Sturmian bounds for H₆⁵⁺ as an evenly spaced chain

Nuclei 1–6, each of charge 1, are fixed on the z axis at 0, 1, 2, 3, 4 and 5. An electron in ℝ³, at distances r₁, …, r₆ from them, has H = −½Δ − 1/r₁ − … − 1/r₆ in atomic units. We enclose its ground energy E.

Bounds are rounded outwards (lower ones down, upper ones up), and the ratios Mv/v up for E's lower bound and down for its upper one. Gaps and percentages of −E come from the printed bounds.

The point group D∞h makes the sites within {1,6}, {2,5} and {3,4} equivalent. The table gives the distances Rᵢⱼ, the potential of the other charges Zⱼ, and ⟨H⟩ (rounded up) in each nucleus's own 1s orbital. Distances, overlaps and matrices are shown rounded, but used unrounded.
site | to 1 | to 2 | to 3 | to 4 | to 5 | to 6 | Σ Zⱼ/Rᵢⱼ | 1s energy
1 | 0 | 1 | 2 | 3 | 4 | 5 | 2.28 | −2.48
2 | 1 | 0 | 1 | 2 | 3 | 4 | 3.08 | −3.01
3 | 2 | 1 | 0 | 1 | 2 | 3 | 3.33 | −3.23
Site 3 gives E ≤ −3.23, and merging all 6 units of charge gives E ≥ −18.

In the inner product of −½Δ + k²/2, k/rᵢ = Σₙ Pᵢₙ/n, where Pᵢₙ projects on the n² Sturmians of shell n about site i (hydrogen orbitals, all with exponent k). So H ≥ −k²/2 exactly when K = Σ ZᵢPᵢₙ/n is at most k (Birman–Schwinger). Past shell N, replacing 1/n by 1/(N+1) raises K and gives a lower bound on E, while replacing it by 0 gives an upper bound. As Σₙ Pᵢₙ = 1, either leaves a finite matrix.

For N = 1, K ≤ 3 + ½Σ ZᵢPᵢ₁, and that sum's nonzero eigenvalues are those of Mᵢⱼ = S(Rᵢⱼ)Zⱼ, with the overlap S(R) = (1+kR)e^(−kR). For a positive v, the top one lies between the least and greatest (Mv)ᵢ/vᵢ (Collatz–Wielandt). At k = 3.7, S(1) = 0.116, S(2) = 0.0051 and the rest are under 0.0005. Here are M, with its columns summed over equivalent sites, and a v:
M | 1,6 | 2,5 | 3,4 | v | Mv/v
1 | 1.000 | 0.116 | 0.005 | 1 | 1.122
2 | 0.116 | 1.000 | 0.121 | 1 | 1.238
3 | 0.005 | 0.121 | 1.116 | 1 | 1.243
So K ≤ 3 + 1.243/2 ≤ 3.7, and E ≥ −6.845.
For the upper bound, K ≥ Σ ZᵢPᵢ₁. At k = 1.9, S(1) = 0.434, S(2) = 0.107, S(3) = 0.022, S(4) = 0.0043 and S(5) = 0.00079. Here are M, with its columns summed over equivalent sites, and a v:
M | 1,6 | 2,5 | 3,4 | v | Mv/v
1 | 1.001 | 0.438 | 0.130 | 2 | 1.917
2 | 0.438 | 1.022 | 0.541 | 3 | 2.035
3 | 0.130 | 0.541 | 1.434 | 4 | 1.904
So K reaches 1.904 ≥ 1.9, and E ≤ −1.805.

More shells, with k tuned, give these bounds in interval arithmetic. Only functions invariant under D∞h are needed, as the ground state is positive.
N | functions | tail 6/(N+1) | lower | upper | gap/(−E) | time
1 | 3 | 3 | −6.54 | −1.85 | 126% | 40 ms
2 | 9 | 2 | −4.52 | −2.51 | 54% | 30 ms
3 | 18 | 3/2 | −4.02 | −3.05 | 26% | 10 ms
4 | 30 | 6/5 | −3.84 | −3.36 | 13% | 10 ms
6 | 63 | 6/7 | −3.76 | −3.64 | 3.2% | 20 ms
8 | 108 | 2/3 | −3.737 | −3.702 | 0.94% | 20 ms
12 | 234 | 6/13 | −3.7301 | −3.7216 | 0.23% | 60 ms
16 | 408 | 6/17 | −3.7285 | −3.7249 | 0.097% | 0.1 s
20 | 630 | 2/7 | −3.7280 | −3.7259 | 0.056% | 0.3 s
From N = 12 to 20 the gap falls like N^−2.7. The upper bound passes site 3's −3.23 by N = 4. An uncertified Ritz calculation in 294 Gaussians gives −3.7272.

A cut only misprices the weight beyond it. Here, uncertified, are the N = 20 trial state's weights ⟨Pᵢₙ⟩ in percent, the Gaussians' ⟨1/rᵢ⟩ = −∂E/∂Zᵢ, and the same derivative of the N = 2 lower bound.
site | n=1 | 2 | 3 | 4 | 5 | 6 | n>6 | ⟨1/rᵢ⟩ | at N=2
1 | 2.3 | 7.9 | 16.9 | 22.1 | 20.2 | 13.6 | 17.0 | 0.457 | 0.898
2 | 17.1 | 22.6 | 25.5 | 16.9 | 9.2 | 3.9 | 4.8 | 0.785 | 1.19
3 | 43.9 | 30.2 | 17.8 | 3.9 | 2.6 | 0.4 | 1.2 | 1.18 | 1.47
So ⟨−½Δ⟩ ≈ −3.727 + 2×0.457 + 2×0.785 + 2×1.18 ≈ 1.1. Cutting only some sites from 20 shells to 2 drops the lower bound from −3.728 to −4.159 for {1,6} (12% of −E), −3.904 for {2,5} (4.7%) and −3.775 for {3,4} (1.3%).

Changing the charge of {3,4}, at N = 20:
charge | E
0.25 | [−2.3356, −2.3330]
0.5 | [−2.7191, −2.7171]
0.75 | [−3.1797, −3.1779]
1 | [−3.7280, −3.7259]
1.25 | [−4.3601, −4.3571]
1.5 | [−5.0657, −5.0611]
E is concave in it, with slope −2⟨1/r₃⟩. So the chords from 1 to 0.75 and 1.25 prove 1.0 ≤ ⟨1/r₃⟩ ≤ 1.27.